Classical Heisenberg spins on the two-sublattice honeycomb lattice, with J₁, J₂, J₂′, J₃ and J₄

The infinite two-sublattice honeycomb lattice consists of the integer points (x, y) with x − y ≡ 1 (type A) or 2 (type B) mod 3, with metric R² = x² + xy + y². Each site has a classical unit vector S in three dimensions, and H = Σ J Sᵢ·Sⱼ, counting each pair once, with couplings labelled by symmetry class.

class | R² | example | pairs per site
1 | 1 | (1,0) to (0,1), A–B | 3/2
2 | 3 | (1,0) to (0,2), A–A | 3/2
2′ | 3 | (2,0) to (0,1), B–B | 3/2
3 | 4 | (1,0) to (−1,0), A–B | 3/2
4 | 7 | (−2,0) to (0,1), A–B | 3

Bound the ground-state energy per site, E₀, for (J₁, J₂, J₂′, J₃, J₄) = (10, −2, 4, −9, −5), (−10, −2, 1, −3, −1), (−4, 1, −1, 1, 1) and (5, 5, −2, −3, 1).

Decimal bounds are rounded outwards (lower ones down, upper ones up). Gaps come from the printed bounds.

The Luttinger–Tisza method relaxes |S| = 1 on every site to ⟨|S|²⟩ = 1 on average. The energy is then a quadratic form in Fourier modes, so E₀ ≥ min λ(k), where λ is the lowest eigenvalue of Λ = ½ Σ J e^(ik·r), summed over the separations r from one sublattice to another. Here k·r = ux + vy, and the sublattices are those of (1,0) and (0,1). The nonzero upper entries are
Λ₁₁ = J₂(cos(2u−v) + cos(u+v) + cos(u−2v))
Λ₁₂ = (1/2)J₁(e^(iu) + e^(−iv) + e^(i(−u+v))) + (1/2)J₃(e^(i(2u−2v)) + e^(2iv) + e^(−2iu)) + (1/2)J₄(e^(i(3u−v)) + e^(i(2u+v)) + e^(i(u−3v)) + e^(i(−u−2v)) + e^(i(−2u+3v)) + e^(i(−3u+2v)))
Λ₂₂ = J₂′(cos(2u−v) + cos(u+v) + cos(u−2v))

Symmetric points of the zone, with some exact eigenvalues, are:
k₁ = (0°, 0°)
k₂ = (120°, 0°): −3J₂′/2, −3J₂/2
k₃ = (120°, 60°)

For (10, −2, 4, −9, −5), in terms of each class's mean C = ⟨Sᵢ·Sⱼ⟩, the energy per site is E = 15C₁ − 3C₂ + 6C₂′ − (27/2)C₃ − 15C₄ ≥ −105/2. A squared sum of the spins a, b, c, … of a cluster is never negative, and averaging it over the cluster's symmetry images constrains these means. Brackets give the classes of its pairs. Elaborate squares can do better than simple ones, but are listed only where they match the best bound from λ.
On the regular hexagon a (1,0), b (2,0), c (0,1), d (2,1), e (0,2), f (1,2) [ab, ac, bd, ce, df, ef in class 1; ad, ae, de in 2; bc, bf, cf in 2′; af, be, cd in 3], ⟨|a + b + c + d + e + f|²⟩ = 6 + 12C₁ + 6C₂ + 6C₂′ + 6C₃, so L₁ = 1 + 2C₁ + C₂ + C₂′ + C₃ ≥ 0.
On the 5-site cluster a (1,−1), b (1,0), c (2,0), d (−1,1), e (0,2) [ab, bc in 1; bd, be, de in 2; ac in 2′; ad, ce in 3; ae, cd in 4], L₂ = ⟨|a + b + c − d − e|²⟩ = 5 + 4C₁ − 2C₂ + 2C₂′ − 4C₃ − 4C₄ ≥ 0.
On the rectangle a (−1,0), b (1,0), c (−2,2), d (0,2) [bd in 2; ac in 2′; ab, cd in 3; ad, bc in 4], ⟨|b + d − a − c|²⟩ = 4 + 2C₂ + 2C₂′ − 4C₃ − 4C₄, so L₃ = 2 + C₂ + C₂′ − 2C₃ − 2C₄ ≥ 0.
On a (−1,0), b (1,0), c (0,1), d (−2,2), e (0,2) [bc, ce in 1; be in 2; ac, ad, cd in 2′; ab, de in 3; ae, bd in 4], L₄ = ⟨|b + c + e − a − d|²⟩ = 5 + 4C₁ + 2C₂ − 2C₂′ − 4C₃ − 4C₄ ≥ 0.
On (1,0), (3,1), (0,2) [ac in 2; ab, bc in 4], L₅ = ⟨|a − b + c|²⟩ = 3 + 2C₂ − 4C₄ ≥ 0. So E + 19 = (5/6)L₁ + (17/6)L₂ + (1/2)L₃ + (1/2)L₄ + (1/6)L₅ ≥ 0.
In floating point, λ = −13.2250, −6, −14.8293 at the symmetric points. The least found is −17.8592, at k = (76.4°, 0°). A grid of N steps along each reciprocal period misses at most B(2π/N)²/8, where B sums bounds on Λ's second derivatives in those phases. With B = 280/3, the grids N = 8, 64, 8192 (refined only where needed, in interval arithmetic) have the least λ = −17.5064, −17.8549, −17.85919, and so prove E₀ ≥ −24.8, −17.97, −17.8592, in 0.2 s. The eigenvector there would need |S|² = (0.93, 1.07) on the sublattices.
Lyons and Kaplan fix ⟨|S|²⟩ on each type of site, so a shift of Λ’s diagonal that sums to zero costs unit spins nothing. Adding −6/5 on A and 6/5 on B lifts the least λ to −17.8156, at k = (76°, 0°). With B = 280/3, the grid N = 8192 has the least λ = −17.8156, and so proves E₀ ≥ −17.8157.
Coplanar spins at azimuth k·r + φ on the site at r (one φ for each sublattice), with k = (76°, 0°), φ = (0°, 180°), all at polar angle 90° (as whenever none is given), have C = (−0.494615, −0.133035, −0.133035, 0.255298, 0.436719) and E ≤ −17.8156. So −17.8157 ≤ E₀ ≤ −17.8156. Relative to the size of the upper bound, the gaps were 195% (bonds), 6.6% (squares), 0.24% (Luttinger–Tisza) and 0.00056% (Lyons–Kaplan, all from the grid and rounding).

For (−10, −2, 1, −3, −1), E = −15C₁ − 3C₂ + (3/2)C₂′ − (9/2)C₃ − 3C₄ ≥ −27. Better, E + 24 = (3/2)L₃ + 15(1 − C₁) + (9/2)(1 − C₂) + (3/2)(1 − C₃) ≥ 0.
Here λ = −24.4456, −3/2, −1.6213 at the symmetric points. The least found is −24.4456, at k₁. That is weaker than the bound so far. The eigenvector at (0°, 0°) would need |S|² = (1.20, 0.80) on the sublattices.
Adding 9/2 on A and −9/2 on B lifts the least λ to −24, at k₁.
Collinear spins with k = (0°, 0°), φ = (0°, 0°) have C = (1, 1, 1, 1, 1) and E = −24. So E₀ = −24. The gaps were 13% (bonds) and 0 (squares).

For (−4, 1, −1, 1, 1), E = −6C₁ + (3/2)C₂ − (3/2)C₂′ + (3/2)C₃ + 3C₄ ≥ −27/2.
On the centred triangle a (1,0), b (−1,1), c (0,1), d (0,2) [ac, bc, cd in 1; ab, ad, bd in 2], L₆ = ⟨|a + b − 2c + d|²⟩ = 7 − 12C₁ + 6C₂ ≥ 0.
On a (−1,0), b (1,0), c (0,1), d (0,2) [bc, cd in 1; bd in 2; ac in 2′; ab in 3; ad in 4], ⟨|a + b − c + d|²⟩ = 4 − 4C₁ + 2C₂ − 2C₂′ + 2C₃ + 2C₄, so L₇ = 2 − 2C₁ + C₂ − C₂′ + C₃ + C₄ ≥ 0.
On the sites of L₇, L₈ = ⟨|a + b − 2c + d|²⟩ = 7 − 8C₁ + 2C₂ − 4C₂′ + 2C₃ + 2C₄ ≥ 0.
On a (1,−1), b (1,0), c (2,0), d (−1,1), e (0,1), f (0,2) [ab, bc, be, de, ef in 1; bd, bf, df in 2; ac, ae, ce in 2′; ad, cf in 3; af, cd in 4], ⟨|a − b + c + d − e + f|²⟩ = 6 − 6C₁ − 2C₂ − 2C₂′ + 4C₃ + 4C₄, so L₉ = 3 − 3C₁ − C₂ − C₂′ + 2C₃ + 2C₄ ≥ 0.
On a (1,−1), b (−1,0), c (0,1), d (0,2) [cd in 1; ab, ac, bc in 2′; ad, bd in 4], L₁₀ = ⟨|a + b − c + 2d|²⟩ = 7 − 4C₁ − 2C₂′ + 8C₄ ≥ 0. So E + 153/28 = (3/14)L₆ + (33/56)L₇ + (3/112)L₈ + (3/7)L₉ + (3/16)L₁₀ ≥ 0.
Here λ = −3.3541, −3/2, −2.6926 at the symmetric points. The least found is −5.0360, at k = (62.4°, 0°). With B = 56/3, the grids N = 8, 64, 8192 have the least λ = −4.9244, −5.0354, −5.0360, and so prove E₀ ≥ −6.4, −5.058, −5.0361. The eigenvector there would need |S|² = (0.93, 1.07) on the sublattices.
Adding −3/10 on A and 3/10 on B lifts the least λ to −5.0255, at k = (63.4°, 0°). With B = 56/3, the grid N = 8192 has the least λ = −5.0255, and so proves E₀ ≥ −5.0256.
Coplanar spins with k = (63.4°, 0°), φ = (0°, 0°) have C = (0.63184, 0.09883, 0.09883, −0.06602, −0.37849) and E ≤ −5.0255. So −5.0256 ≤ E₀ ≤ −5.0255. The gaps were 169% (bonds), 8.7% (squares), 0.21% (Luttinger–Tisza) and 0.0020% (Lyons–Kaplan, all from the grid and rounding).

For (5, 5, −2, −3, 1), E = (15/2)C₁ + (15/2)C₂ − 3C₂′ − (9/2)C₃ + 3C₄ ≥ −51/2.
On the rectangle a (0,−1), b (−1,0), c (1,0), d (0,1) [ab, cd in 1; ac in 2; bd in 2′; ad, bc in 3], ⟨|a + b − c − d|²⟩ = 4 + 4C₁ − 2C₂ − 2C₂′ − 4C₃, so L₁₁ = 2 + 2C₁ − C₂ − C₂′ − 2C₃ ≥ 0.
On the sites of L₆, ⟨|a + b + c + d|²⟩ = 4 + 6C₁ + 6C₂, so L₁₂ = 2 + 3C₁ + 3C₂ ≥ 0.
On a (1,0), b (2,0), c (0,1), d (1,2) [ab, ac in 1; bc, bd, cd in 2′; ad in 3], L₁₃ = ⟨|a + b + c − 2d|²⟩ = 7 + 4C₁ − 6C₂′ − 4C₃ ≥ 0.
On a (0,−1), b (1,0), c (2,0), d (−1,1), e (0,1) [bc, be, de in 1; ab, ad, bd in 2; ce in 2′; ae in 3; ac, cd in 4], ⟨|2a + b + c + d − e|²⟩ = 8 − 2C₁ + 10C₂ − 2C₂′ − 4C₃ + 6C₄, so L₁₄ = 4 − C₁ + 5C₂ − C₂′ − 2C₃ + 3C₄ ≥ 0.
On a (0,−1), b (1,0), c (2,0), d (−1,1) [bc in 1; ab, ad, bd in 2; ac, cd in 4], ⟨|a + b + c + d|²⟩ = 4 + 2C₁ + 6C₂ + 4C₄, so L₁₅ = 2 + C₁ + 3C₂ + 2C₄ ≥ 0. So E + 163/16 = (21/16)L₁₁ + (43/32)L₁₂ + (3/16)L₁₃ + (9/16)L₁₄ + (21/32)L₁₅ ≥ 0.
Here λ = −7.5934, −15/2, −10.2321 at the symmetric points. The least found is −10.2321, at k₃. That is weaker than the bound so far. The eigenvector at (−60°, 60°) would need |S|² = (1.40, 0.60) on the sublattices.
Adding 9/4 on A and −9/4 on B lifts the least λ to −9.5971, at k₃. With B = 122/3, the grid N = 8192 has the least λ = −9.59707, and so proves E₀ ≥ −9.5971.
Collinear spins with k = (−60°, 60°), φ = (0°, −120°) have C = (−1/3, −1/3, −1/3, 1, −1/3) and E = −19/2. Coplanar spins with k = (0°, 180°), φ = (0°, 0°) and polar angles (96.7°, 58.3°) have C = (−0.342974, −0.315184, 0.034827, 0.783693, −0.342974) and E ≤ −9.5962. So −9.5971 ≤ E₀ ≤ −9.5962. The gaps were 166% (bonds), 6.2% (squares) and 0.0094% (Lyons–Kaplan).